Order of two Bloch levels at U in an orthorhombic lattice with space group P222

A particle in the infinite continuum has H = −∇² + V, with

V = −0.2 C₁ + 0.2 C₂ − 0.2 C₃ − 0.3 C₄
C₁ = cos x
C₂ = cos z
C₃ = cos x cos y
C₄ = sin x sin y sin z

The coordinates are the phases bᵢ·r of the cell's reciprocal basis, so ∇² = ∂x² + 0.75∂y² + 1.25∂z², with energies in units of ħ²b₁²/2m. Reciprocal vectors G = (h, j, l) have integer entries, and |G|² = h² + 0.75j² + 1.25l².

At Bloch vector k = (1/2, 0, 1/2), sector A is even under (x, y, z) → (−x, y, −z), and odd under (−x, −y, z). Sector B is odd under (−x, −y, z) and (−x, y, −z). Bound their lowest levels, E_A and E_B, and Δ = E_B − E_A.

Bounds are rounded outwards (lower ones down, upper ones up). Percentages, and bounds on Δ for this V, come from the printed numbers.

Term by term V ≥ −(0.2×1 + 0.2×1 + 0.2×1 + 0.3×1) = −0.9, and subdividing the cell proves V ≥ v = −0.601.

Sector A has symmetrized waves of kinetic energy 0.5625, 1.3125, 1.3125, …, of which 16 are needed.

function | kinetic energy t | mean square
f₁ = sin(x/2) sin(z/2) | 0.5625 | 1/4
f₂ = sin(x/2) cos y sin(z/2) | 1.3125 | 1/8
f₃ = cos(x/2) sin y cos(z/2) | 1.3125 | 1/8
f₄ = sin(3x/2) sin(z/2) | 2.5625 | 1/4
f₅ = sin(x/2) sin(3z/2) | 3.0625 | 1/4
f₆ = sin(3x/2) cos y sin(z/2) | 3.3125 | 1/8
f₇ = cos(3x/2) sin y cos(z/2) | 3.3125 | 1/8
f₈ = sin(x/2) cos 2y sin(z/2) | 3.5625 | 1/8
f₉ = cos(x/2) sin 2y cos(z/2) | 3.5625 | 1/8
f₁₀ = sin(x/2) cos y sin(3z/2) | 3.8125 | 1/8
f₁₁ = cos(x/2) sin y cos(3z/2) | 3.8125 | 1/8
f₁₂ = sin(3x/2) cos 2y sin(z/2) | 5.5625 | 1/8
f₁₃ = cos(3x/2) sin 2y cos(z/2) | 5.5625 | 1/8
f₁₄ = cos(3x/2) sin y cos(3z/2) | 5.8125 | 1/8
f₁₅ = cos(x/2) sin 2y cos(3z/2) | 6.0625 | 1/8
f₁₆ = cos(3x/2) sin 2y cos(3z/2) | 8.0625 | 1/8

C₁f₁ = −(1/2) f₁ + (1/2) f₄
C₂f₁ = −(1/2) f₁ + (1/2) f₅
C₃f₁ = −(1/2) f₂ + (1/2) f₆
C₄f₁ = (1/4) f₃ − (1/4) f₇ − (1/4) f₁₁ + (1/4) f₁₄
Vf₁ = 0.1 f₂ − 0.075 f₃ − 0.1 f₄ + 0.1 f₅ − 0.1 f₆ + 0.075 f₇ + 0.075 f₁₁ − 0.075 f₁₄
C₁f₂ = −(1/2) f₂ + (1/2) f₆
C₂f₂ = −(1/2) f₂ + (1/2) f₁₀
C₃f₂ = −(1/4) f₁ + (1/4) f₄ − (1/4) f₈ + (1/4) f₁₂
C₄f₂ = (1/8) f₉ − (1/8) f₁₃ − (1/8) f₁₅ + (1/8) f₁₆
Vf₂ = 0.05 f₁ − 0.05 f₄ − 0.1 f₆ + 0.05 f₈ − 0.0375 f₉ + 0.1 f₁₀ − 0.05 f₁₂ + 0.0375 f₁₃ + 0.0375 f₁₅ − 0.0375 f₁₆

So f₁ has energy θ = 0.5625, and squared couplings (after normalization) w₂ = 0.1²/2 = 0.005, w₃ = 0.075²/2 = 0.0028125, w₄ = 0.1² = 0.01, w₅ = 0.1² = 0.01, w₆ = 0.1²/2 = 0.005, w₇ = 0.075²/2 = 0.0028125, w₁₁ = 0.075²/2 = 0.0028125 and w₁₄ = 0.075²/2 = 0.0028125. Orthogonal to f₁ and f₂, H ≥ t + v ≥ 1.3125 − 0.601 = 0.7115. So E = 0.525 is a lower bound if the Schur complement of H − E on f₁ and f₂ is nonnegative. Each other function lowers that by at most the product of its couplings over t + v − E, which leaves 1/4 × [[a, b], [b, c]], with
a = 0.0375 − 0.0028125/0.1865 − 0.01/1.4365 − 0.01/1.9365 − 0.0078125/2.1865 − 0.0028125/2.6865 − 0.0028125/4.6865 ≥ 0.00507
c = 0.39375 − 0.0025/1.4365 − 0.005/2.1865 − (1/512)/2.4365 − 0.005/2.6865 − (1/512)/4.4365 − (9/12800)/4.9365 − (9/12800)/6.9365 ≥ 0.38637
|b| = |0.05 − 0.005/1.4365 − 0.005/2.1865| ≤ 0.04424
As a > 0 and ac ≥ b², E_A ≥ 0.525. From above, f₁ + u f₂ has energy (0.5625 + 0.1 u + 0.65625 u²)/(1 + 0.5 u²), and u = −0.13 gives E_A ≤ 0.5559.

Sector B starts at t = 0.5625, 1.3125, 1.3125, …, of which 16 are needed.

function | t | mean square
g₁ = sin(x/2) cos(z/2) | 0.5625 | 1/4
g₂ = cos(x/2) sin y sin(z/2) | 1.3125 | 1/8
g₃ = sin(x/2) cos y cos(z/2) | 1.3125 | 1/8
g₄ = sin(3x/2) cos(z/2) | 2.5625 | 1/4
g₅ = sin(x/2) cos(3z/2) | 3.0625 | 1/4
g₆ = cos(3x/2) sin y sin(z/2) | 3.3125 | 1/8
g₇ = sin(3x/2) cos y cos(z/2) | 3.3125 | 1/8
g₈ = cos(x/2) sin 2y sin(z/2) | 3.5625 | 1/8
g₉ = sin(x/2) cos 2y cos(z/2) | 3.5625 | 1/8
g₁₀ = cos(x/2) sin y sin(3z/2) | 3.8125 | 1/8
g₁₁ = sin(x/2) cos y cos(3z/2) | 3.8125 | 1/8
g₁₂ = cos(3x/2) sin 2y sin(z/2) | 5.5625 | 1/8
g₁₃ = sin(3x/2) cos 2y cos(z/2) | 5.5625 | 1/8
g₁₄ = cos(3x/2) sin y sin(3z/2) | 5.8125 | 1/8
g₁₅ = cos(x/2) sin 2y sin(3z/2) | 6.0625 | 1/8
g₁₆ = cos(3x/2) sin 2y sin(3z/2) | 8.0625 | 1/8

C₁g₁ = −(1/2) g₁ + (1/2) g₄
C₂g₁ = (1/2) g₁ + (1/2) g₅
C₃g₁ = −(1/2) g₃ + (1/2) g₇
C₄g₁ = (1/4) g₂ − (1/4) g₆ + (1/4) g₁₀ − (1/4) g₁₄
Vg₁ = 0.2 g₁ − 0.075 g₂ + 0.1 g₃ − 0.1 g₄ + 0.1 g₅ + 0.075 g₆ − 0.1 g₇ − 0.075 g₁₀ + 0.075 g₁₄
C₁g₃ = −(1/2) g₃ + (1/2) g₇
C₂g₃ = (1/2) g₃ + (1/2) g₁₁
C₃g₃ = −(1/4) g₁ + (1/4) g₄ − (1/4) g₉ + (1/4) g₁₃
C₄g₃ = (1/8) g₈ − (1/8) g₁₂ + (1/8) g₁₅ − (1/8) g₁₆
Vg₃ = 0.05 g₁ + 0.2 g₃ − 0.05 g₄ − 0.1 g₇ − 0.0375 g₈ + 0.05 g₉ + 0.1 g₁₁ + 0.0375 g₁₂ − 0.05 g₁₃ − 0.0375 g₁₅ + 0.0375 g₁₆

Here θ = 0.5625 + 0.2 = 0.7625, and w₂ = 0.075²/2 = 0.0028125, w₃ = 0.1²/2 = 0.005, w₄ = 0.1² = 0.01, w₅ = 0.1² = 0.01, w₆ = 0.075²/2 = 0.0028125, w₇ = 0.1²/2 = 0.005, w₁₀ = 0.075²/2 = 0.0028125 and w₁₄ = 0.075²/2 = 0.0028125. Keeping g₁ and g₃, with E = 0.67 below 1.3125 − 0.601:
a = 0.0925 − 0.0028125/0.0415 − 0.01/1.2915 − 0.01/1.7915 − 0.0078125/2.0415 − 0.0028125/2.5415 − 0.0028125/4.5415 ≥ 0.0058
c = 0.42125 − 0.0025/1.2915 − 0.005/2.0415 − (1/512)/2.2915 − 0.005/2.5415 − (1/512)/4.2915 − (9/12800)/4.7915 − (9/12800)/6.7915 ≥ 0.4133
|b| = |0.05 − 0.005/1.2915 − 0.005/2.0415| ≤ 0.0437
As a > 0 and ac ≥ b², E_B ≥ 0.67. From above, g₁ + u g₃ has energy (0.7625 + 0.1 u + 0.75625 u²)/(1 + 0.5 u²), and u = −0.13 gives E_B ≤ 0.756.

So far 0.1141 ≤ Δ ≤ 0.231, which already puts A lower. Now let P project on a sector's n functions of least kinetic energy, listed above or not. Ritz's upper bound ignores the rest. Schur's lower bound keeps the couplings to them, but lowers V to −0.601 among them. Aronszajn's lowers W = V + 0.601 ≥ 0 to WP(PWP)⁻¹PW, and also bounds the second level, which Temple's inequality needs.

sector | n | Ritz (upper) | Schur | Aronszajn | Temple | (upper − best lower)/splitting | time
A | 1 | 0.563 | 0.507 | 0.511 | 0.285 | 27% | 4 ms
A | 3 | 0.553 | 0.536 | 0.536 | 0.510 | 8.7% | 4 ms
A | 7 | 0.5418 | 0.5395 | 0.5396 | 0.5321 | 1.1% | 5 ms
A | 16 | 0.539964 | 0.539936 | 0.539937 | 0.539732 | 0.014% | 6 ms
A | 37 | 0.5399404 | 0.5399390 | 0.5399390 | 0.5399224 | 0.00072% | 9 ms
B | 1 | 0.77 | 0.63 | 0.64 | no bound | 67% | 5 ms
B | 3 | 0.749 | 0.729 | 0.730 | 0.660 | 9.7% | 5 ms
B | 7 | 0.7364 | 0.7348 | 0.7348 | 0.7225 | 0.82% | 5 ms
B | 16 | 0.735147 | 0.735108 | 0.735108 | 0.734513 | 0.020% | 5 ms
B | 37 | 0.7351133 | 0.7351117 | 0.7351117 | 0.7350738 | 0.00082% | 9 ms

Hence 0.1951713 ≤ Δ ≤ 0.1951743, and A is lower. Among all the levels at this k (uncertified), E_A is band 3 and E_B is band 4.

First-order perturbation theory gives Δ = 0.2. Second order gives 0.5625 − 0.0078125/0.75 − 0.01/2 − 0.01/2.5 − 0.0078125/2.75 − 0.0028125/3.25 − 0.0028125/5.25 ≈ 0.53884 for A, which is provably too low, by about 0.56% of |Δ|. For B it gives 0.7625 − 0.0078125/0.75 − 0.01/2 − 0.01/2.5 − 0.0078125/2.75 − 0.0028125/3.25 − 0.0028125/5.25 ≈ 0.73884, which is provably too high, by about 1.9% of |Δ|.

By Hellmann–Feynman, ⟨C⟩ is a level's slope in that term's amplitude. The means in the converged states are uncertified, and the last column is proved.

term | mean in f₁ | in state A | in g₁ | in state B | Δ without the term
C₁ | −1/2 | −0.45 | −1/2 | −0.43 | [0.197, 0.198]
C₂ | −1/2 | −0.53 | 1/2 | 0.44 | [−0.000001, 0.000001]
C₃ | 0 | 0.07 | 0 | 0.07 | [0.195, 0.196]
C₄ | 0 | 0.04 | 0 | 0.07 | [0.199, 0.200]